Building Bazley's bound for ¹Σ⁺, ³Σ⁺ and ³Π in LiHe₂H⁶⁺ (line, R = 0.8 bohr)

Two electrons move in the continuum around fixed nuclei: Li, He(1), He(2) and H lie on a line in that order, with spacing R, where R = 0.8. In atomic units Ĥ = h₁ + h₂ + 1/r₁₂, with h = −∇²/2 − 3/r_Li − 2/r_He(1) − 2/r_He(2) − 1/r_H. Energies omit the nuclear repulsion, 2/0.8 + 4/0.8 + 6/0.8 + 2/1.6 + 6/1.6 + 3/2.4 = 21.25. The point group is C∞v, of whose rotations about the z axis only multiples of 45° are used to sort the states. In each of the sectors ¹Σ⁺ (totally symmetric), ³Σ⁺ and ³Π (transforming like x), the levels are E₀ ≤ E₁ ≤ …, with each multiplet counted once. Which configurations carry the lower bound on E₀?

Bounds are rounded outwards (lower ones down, upper ones up). Gaps and percentages come from the printed numbers.

The states of h below −2.25 are counted by the eigenvalues above 1 of its Birman–Schwinger kernel. Expanding that in 1540 Sturmians, with a bound on the rest, shows that eigenvalue number 16 is at most 0.975, so there are only 15: 7×σ + 3×π + δ. Gaussian orbitals |i⟩ approximate those, and 3×π + 5×σ + δ more, marked °, allow for correlation. Bounds on their residuals prove h ≥ Σ eᵢ|i⟩⟨i| − 2.25(1 − P), where P projects on all 28. These are the main ones used below, with their radius about the centre of charge, their mean inverse distance from each kind of centre (which shows where they sit) and their e:

orbital | √⟨r²⟩ | ⟨1/r_Li⟩ | ⟨1/r_He(1)⟩ | ⟨1/r_He(2)⟩ | ⟨1/r_H⟩ | e
1σ | 0.808 | 2.30 | 1.95 | 0.97 | 0.53 | −9.303
2σ | 0.917 | 1.55 | 1.44 | 1.82 | 0.86 | −7.475
3σ | 1.16 | 1.15 | 1.52 | 1.43 | 1.15 | −5.285
1π | 1.18 | 0.92 | 1.09 | 0.85 | 0.56 | −4.650
4σ | 1.6 | 0.84 | 0.81 | 0.68 | 0.48 | −3.689
5σ | 1.9 | 0.66 | 0.74 | 0.98 | 0.96 | −3.365
2π | 1.6 | 0.76 | 0.75 | 0.80 | 0.66 | −3.362
3π | 2.4 | 0.53 | 0.61 | 0.52 | 0.43 | −2.500
8σ° | 1.6 | 1.28 | 1.18 | 1.31 | 0.61 | −1.796
5π° | 1.6 | 0.88 | 0.92 | 1.07 | 0.67 | −1.596
9σ° | 1.8 | 0.84 | 0.98 | 1.59 | 0.95 | −1.462
6π° | 1.8 | 0.84 | 1.32 | 0.84 | 0.52 | −0.918

Without repulsion a configuration has its bare energy, the sum of its e. A state with an electron outside P is only known to lie above −9.303 − 2.25 = −11.553, a ceiling on every bound from these orbitals. Bazley's projection restores part of the repulsion: by Cauchy–Schwarz, 1/r₁₂ is at least the operator that is (Q r₁₂ Q)⁻¹ on a set Q of configurations and 0 elsewhere, so that replacement lowers every level. A bound is set either by an eigenvalue of the matrix inside Q or by something left outside. Q starts from the lowest configuration. Each later step adds the lowest one outside if that holds the bound down, and otherwise the one that gains most at that step. The first few give a certificate: with their bare energies D on a diagonal and a rounded matrix M ≥ Q r₁₂ Q, completing squares in D + M⁻¹ − x leaves as many negative ones as there are eigenvalues below x. That is done with the exact M⁻¹ and shown rounded, without terms under 0.0005, and rounding M and x can leave it a little below the table's row for the same configurations. The conclusions use each table's last row, and not these short certificates.

¹Σ⁺ has 12·13/2 (σ⊗σ) + 6·7/2 (π⊗π) + 2·3/2 (δ⊗δ) = 102 configurations. From above, 256 correlated Gaussians give −17.1306, which leaves 1.4754 to recover from bare (1σ)².

added to Q | its bare energy | bound set by | E₀ ≥ | recovered
(1σ)² | −9.303 − 9.303 = −18.606 | Q's matrix | −17.409 | 81.1%
(2σ)² | −7.475 − 7.475 = −14.950 | Q's matrix | −17.368 | 83.9%
1σ 4σ | −9.303 − 3.689 = −12.992 | Q's matrix | −17.348 | 85.3%
1σ 8σ° | −9.303 − 1.796 = −11.099 | Q's matrix | −17.331 | 86.4%
1σ 2σ | −9.303 − 7.475 = −16.778 | Q's matrix | −17.320 | 87.2%
2σ 3σ | −7.475 − 5.285 = −12.760 | Q's matrix | −17.312 | 87.7%
1σ 3σ | −9.303 − 5.285 = −14.588 | Q's matrix | −17.303 | 88.3%
all 102 |  | Q's matrix | −17.209 | 94.7%

For the first three, with x = −17.35:

rows of M | rows of M⁻¹, to four decimals | diagonal of D + M⁻¹ − x
0.836  −0.208  −0.149 | 1.2762  0.2343  0.1217 | 0.0202
−0.208  1.147  −0.027 | 0.2343  0.9152  0.0369 | 3.3152
−0.149  −0.027  1.614 | 0.1217  0.0369  0.6314 | 4.9894

The quadratic form is about 4.989(v₃ + 0.024v₁ + 0.007v₂)² + 3.315(v₂ + 0.070v₁)² + 0.0008v₁². Outside Q nothing is below 1σ 2σ at −16.778, so E₀ ≥ −17.35, against the table's −17.348.

³Σ⁺ has 12·11/2 (σ⊗σ) + 6·5/2 (π⊗π) + 2·1/2 (δ⊗δ) = 82 configurations. From above, 256 correlated Gaussians give −15.9398, which leaves 0.8382 to recover from bare 1σ 2σ.

added to Q | its bare energy | bound set by | E₀ ≥ | recovered
1σ 2σ | −9.303 − 7.475 = −16.778 | Q's matrix | −16.035 | 88.6%
2σ 3σ | −7.475 − 5.285 = −12.760 | Q's matrix | −16.004 | 92.3%
1σ 3σ | −9.303 − 5.285 = −14.588 | Q's matrix | −15.994 | 93.5%
2σ 5σ | −7.475 − 3.365 = −10.840 | Q's matrix | −15.990 | 94.0%
3σ 5σ | −5.285 − 3.365 = −8.650 | Q's matrix | −15.988 | 94.2%
1σ 5σ | −9.303 − 3.365 = −12.668 | Q's matrix | −15.985 | 94.6%
2σ 9σ° | −7.475 − 1.462 = −8.937 | Q's matrix | −15.983 | 94.8%
all 82 |  | Q's matrix | −15.957 | 97.9%

For the first three, with x = −15.996:

rows of M | rows of M⁻¹, to four decimals | diagonal of D + M⁻¹ − x
1.347  −0.317  −0.214 | 0.7941  0.1501  0.1029 | 0.0121
−0.317  1.560  0.171 | 0.1501  0.6781  −0.0598 | 3.9141
−0.214  0.171  1.402 | 0.1029  −0.0598  0.7363 | 2.1443

The quadratic form is about 3.914(v₂ + 0.038v₁ − 0.015v₃)² + 2.143(v₃ + 0.049v₁)² + 0.0011v₁². Outside Q nothing is below 1σ 4σ at −12.992, so E₀ ≥ −15.996, against the table's −15.994.

³Π has 12·6 (σ⊗π) + 6·2 (π⊗δ) = 84 configurations. From above, 256 correlated Gaussians give −13.1116, which leaves 0.8414 to recover from bare 1σ 1π.

added to Q | its bare energy | bound set by | E₀ ≥ | recovered
1σ 1π | −9.303 − 4.650 = −13.953 | Q's matrix | −13.207 | 88.7%
1σ 3π | −9.303 − 2.500 = −11.803 | Q's matrix | −13.193 | 90.3%
1σ 6π° | −9.303 − 0.918 = −10.221 | Q's matrix | −13.182 | 91.6%
2σ 2π | −7.475 − 3.362 = −10.837 | Q's matrix | −13.173 | 92.7%
1π 4σ | −4.650 − 3.689 = −8.339 | Q's matrix | −13.166 | 93.5%
2σ 5π° | −7.475 − 1.596 = −9.071 | Q's matrix | −13.162 | 94.0%
1π 8σ° | −4.650 − 1.796 = −6.446 | Q's matrix | −13.159 | 94.4%
all 84 |  | Q's matrix | −13.127 | 98.2%

For the first three, with x = −13.183:

rows of M | rows of M⁻¹, to four decimals | diagonal of D + M⁻¹ − x
1.342  −0.279  −0.135 | 0.7816  0.1227  0.1090 | 0.0116
−0.279  2.309  −0.599 | 0.1227  0.4976  0.1916 | 1.8776
−0.135  −0.599  1.642 | 0.1090  0.1916  0.6879 | 3.6499

The quadratic form is about 3.650(v₃ + 0.030v₁ + 0.053v₂)² + 1.868(v₂ + 0.063v₁)² + 0.0011v₁². Outside Q nothing is below 1σ 2π at −12.665, so E₀ ≥ −13.183, against the table's −13.182.

Taking out of the full Q every configuration with an orbital of one symmetry lowers the bounds by:

orbitals | ¹Σ⁺ | ³Σ⁺ | ³Π
σ | 1.397 (to bare (1σ)²) | 0.821 (to bare 1σ 2σ) | 0.826 (to bare 1σ 1π)
π | 0.032 | 0.005 | 0.826 (to bare 1σ 1π)
δ | 0.001 | under 0.001 | 0.009

The full bounds took 13 s. In the vector that attains each (uncertified), the slack comes from the projected repulsion and from replacing h by e. Those two parts reach from the unrounded bound up to that vector's own true energy, and so need not add up to the gap to the Gaussians' upper bound. That gap is also given relative to the ionization energy (the ion's ground energy, from a separate trial function, less this level's upper bound: −9.298 + 17.130 = 7.832 for ¹Σ⁺, −9.298 + 15.939 = 6.641 for ³Σ⁺, −9.298 + 13.111 = 3.813 for ³Π).

sector | leading weights | true − projected repulsion | ⟨h₁ + h₂⟩ − bare | gap
¹Σ⁺ | (1σ)² 0.970, 1σ 2σ 0.016, (2σ)² 0.0072 | 1.3807 − 1.3044 = 0.0763 | 0.0110 | 0.0784 (1.0%)
³Σ⁺ | 1σ 2σ 0.993, 1σ 3σ 0.0035, 2σ 3σ 0.0022 | 0.8063 − 0.7992 = 0.0071 | 0.0102 | 0.0172 (0.26%)
³Π | 1σ 1π 0.986, 1σ 2π 0.0054, 1σ 3π 0.0049 | 0.8046 − 0.7946 = 0.0100 | 0.0073 | 0.0154 (0.40%)